Weighted clusters for the spin-1/2 Heisenberg model on the pendant-spin triangular lattice, J = (1, 0.3)

Spins 1/2 sit on the infinite triangular lattice with one extra site hanging from every site. Its 2D cell has two sites (A, B), and A(1,0) is A shifted by (1,0) cells. Each cell's four bonds form two symmetry classes:
class 1, J₁ = 1: A–A(1,0), A–A(0,1), A–A(1,−1) (making a connected net)
class 2, J₂ = 0.3: A–B (to the pendant sites, making dimers)
H = Σ J Sᵢ·Sⱼ counts each bond once, with ħ = 1. Bound the ground-state energy per site, e.

Bounds are rounded outwards (lower ones down, upper ones up). Unless stated otherwise, gaps and percentages come from the printed numbers.

Let c₁, c₂ be the means of ⟨S·S⟩ over each class. Then e = 1.5 c₁ + 0.15 c₂. Adding angular momenta shows 6c₁ + c₂ ≥ −9/4 on a seven-arm star (A, B, A(1,0), A(−1,0), A(0,1), A(0,−1), A(1,−1), A(−1,1)) and 3c₁ ≥ −3/4 on a triangle (A, A(1,0), A(0,1)). Multiplying by 0.15 and 0.2 and summing gives e ≥ −0.4875.

Any state bounds e from above. These repeat a unit along the given cell vectors, perhaps with commuting or disjoint gates on top, so that interval arithmetic can evaluate them on the infinite lattice.
optimized unit | repeated by | e ≤
six unentangled spins | (1,1) (1,−2) | −0.225 + 10⁻⁶
six spins with 12 commuting gates exp(−iθSᶻSᶻ), one a bond, in local axes | (1,1) (1,−2) | −0.2895
one 16-site and eight 1-site clusters | (3,0) (2,−4) | −0.2752
one 16-site and two 1-site clusters joined by two 4-site gates | (3,0) (0,3) | −0.2930

For Anderson's cluster bound, spread one cell's total couplings, 3 for c₁ and 0.3 for c₂, over the matching terms in a cluster, to make an operator W. Averaged over its symmetry copies, ⟨W⟩ = 2e in the ground state, so e ≥ λ/2 for its lowest eigenvalue λ. The weights can be tuned, and other terms added with weights that cancel over equivalent places, since neither changes that average. These are six of 44 clusters tried with tuned weights, each the best trade-off of bound and simplicity in its size range, except V, picked as a weaker contrast:
I, a class-1 bond with three of its ten neighbours: A, A(1,0), B, A(0,1), A(1,−1)
II, A with its seven neighbours: A, B, A(1,0), A(−1,0), A(0,1), A(0,−1), A(1,−1), A(−1,1)
III, A with its seven neighbours and three further sites: A, A(−1,0), A(0,−1), A(−1,1), A(1,0), A(0,1), A(1,−1), B, A(−1,−1), A(−2,1), A(−2,0)
IV, a class-1 bond with its ten neighbours: A, A(1,0), A(0,1), A(1,−1), B, B(1,0), A(−1,0), A(2,0), A(0,−1), A(1,1), A(−1,1), A(2,−1)
V, A with six of its seven neighbours and six further sites: A, A(1,0), A(−1,0), A(0,1), A(0,−1), A(1,−1), A(−1,1), B(1,0), B(−1,0), B(0,1), B(0,−1), B(1,−1), B(−1,1)
VI, a class-1 bond with eight of its ten neighbours and six further sites: A, A(1,0), A(0,1), A(1,−1), A(−1,0), A(2,0), B(0,1), B(1,−1), A(0,−1), A(1,1), A(−1,1), A(2,−1), A(0,2), A(1,−2), A(−1,2), A(2,−2)

The table has certified lower bounds on e, with the number of free weights in brackets. The gap is from a row's best bound to the best trial state's energy, relative to that energy's magnitude, 0.2930.
cluster | sites | bonds by class | equal weights | tuned weights | added pair terms | added four-site terms | gap | seconds
I | 5 | 5+1 | −0.5425 | −0.4149 (2) | −0.4091 (3) | −0.4022 (4) | 37% | <0.1
II | 8 | 12+1 | −0.4629 | −0.3493 (1) | none free | none free | 19% | 0.3
III | 11 | 19+1 | −0.4397 | −0.3476 (10) | −0.3424 (25) | not run | 17% | 1
IV | 12 | 19+2 | −0.4313 | −0.3431 (5) | −0.3374 (14) | −0.3337 (178) | 14% | 30
V | 13 | 12+6 | −0.4105 | −0.3680 (1) | −0.3676 (2) | −0.3533 (10) | 21% | 2
VI | 16 | 29+2 | −0.4175 | −0.3399 (8) | −0.3297 (25) | not run | 13% | 30
On VI, tuned weights close 62% of the gap from −0.4175 and added pair terms 8.2%. The 12 sites of IV beat the 13 of V by 0.0196.

Number the sites of VI from 1 to 16. Each row's terms share its weight evenly.
for | terms | equal weight | mean in a ground state of that W | tuned weight
c₁ | 1–2 | 3/29 | −0.423 | 0.16
c₁ | 1–3, 1–4, 2–3, 2–4 | 12/29 | −0.032 | 0.842
c₁ | 1–5, 2–6 | 6/29 | 0.184 | 0.09
c₁ | 1–9, 1–11, 2–10, 2–12 | 12/29 | −0.338 | 0.37
c₁ | 3–10, 3–11, 4–9, 4–12 | 12/29 | −0.059 | 0.647
c₁ | 3–13, 3–15, 4–14, 4–16 | 12/29 | −0.011 | 0.566
c₁ | 5–9, 5–11, 6–10, 6–12 | 12/29 | −0.448 | 0.071
c₁ | 9–14, 10–13, 11–15, 12–16 | 12/29 | −0.320 | 0.176
c₁ | 13–15, 14–16 | 6/29 | −0.566 | 0.078
c₂ | 3–7, 4–8 | 0.3 | −0.709 | 0.3
Equal weights let c₁ be −0.566 on 13–15 but 0.184 on the equivalent 1–5. Tuning gives these two terms the weights 0.039 and 0.045, and both means become −0.189 in a mixture of the tuned W's lowest states. For total Sᶻ = 0, 1, 2, 3, 4, W's lowest levels are −0.6796, −0.6796, −0.6796, −0.6690, −0.6484, and no other sector goes below the least of them. With these rounded weights, interval Cholesky factorization proves W ≥ −0.6797, so e ≥ −0.3399.

That optimum still tells apart operators that the lattice makes equivalent. Added terms equalize the sets (a), (b) and (c) in turn, each the best of up to four tried, using 13 of the 17 further free weights.
set | added terms | mean just before its turn | weight
(a) | S·S on 1–10, 1–12, 2–9, 2–11 | 0.195 | 0.0663
(a) | S·S on 1–14, 1–15, 2–13, 2–16 | 0.186 | 0.1092
(a) | S·S on 3–4 | 0.139 | −0.1968
(a) | S·S on 3–5, 3–6, 4–5, 4–6 | 0.205 | −0.1416
(a) | S·S on 9–11, 10–12 | 0.197 | 0.0032
(a) | S·S on 9–16, 10–15, 11–13, 12–14 | 0.215 | 0.1597
(b) | S·S on 1–6, 2–5 | −0.058 | −0.0505
(b) | S·S on 1–13, 1–16, 2–14, 2–15 | −0.030 | 0.157
(b) | S·S on 3–9, 3–12, 4–10, 4–11 | −0.075 | −0.0901
(b) | S·S on 5–14, 5–15, 6–13, 6–16 | −0.139 | −0.0635
(b) | S·S on 9–12, 10–11 | −0.025 | 0.0471
(c) | S·S on 3–14, 3–16, 4–13, 4–15 | −0.106 | 0.0544
(c) | S·S on 5–10, 5–12, 6–9, 6–11 | −0.183 | −0.0436
(c) | S·S on 5–13, 5–16, 6–14, 6–15 | −0.110 | −0.0294
(c) | S·S on 9–10, 11–12 | −0.094 | −0.0042
(c) | S·S on 9–15, 10–16, 11–14, 12–13 | −0.073 | 0.0228
The ten earlier weights are now 0.1235, 0.8057, 0.0476, 0.2778, 0.7647, 0.7226, 0.0109, 0.1577, 0.0895, 0.3. With this rounding, W ≥ −0.6635, so e ≥ −0.3318, a gain of 0.0081. With unrounded weights, the three steps bring 48%, 40% and 12% of the gain. The table's −0.3297 comes from a separate certificate, with all 25 free weights tuned to seven decimals.

The best lower bound is the table's entry for VI with added pair terms, whose certificate isn't printed. So −0.3297 ≤ e ≤ −0.2930, which is 0.0680 to 0.1047 below the unentangled state's −0.225. Diagonalizing 18 sites with periods (3,0) (0,3) gives an uncertified −0.3248.
uncertified mean | optimum of cluster VI | best trial state | difference × coefficient in e
c₁ | −0.1860 | −0.1657 | 0.0305
c₂ | −0.3371 | −0.2972 | 0.0060
The last column adds up to 0.0365, which differs from cluster VI's gap of 0.0367 owing to rounding.

Retuning cluster IV, without added terms, at other values of J₂ gives these bounds, beside its uncertified means:
J₂ | e ≥ | c₁ | c₂
−0.3 | −0.3436 | −0.21 | 0.23
−0.1 | −0.3210 | −0.21 | 0.22
0.1 | −0.3175 | −0.21 | −0.18
0.5 | −0.3813 | −0.18 | −0.43
0.7 | −0.4285 | −0.17 | −0.51
1.1 | −0.5407 | −0.14 | −0.60
Used as a trial state at another J₂, the original ground state has energy e + (0.5 c₂)(J₂ − 0.3), which can't be below that row's bound. Since e ≤ −0.2930, J₂ = 1.1 gives c₂ ≥ (−0.5407 + 0.2930)/0.4 ≥ −0.620 and J₂ = −0.1 gives c₂ ≤ (−0.3210 + 0.2930)/(−0.2) ≤ 0.140.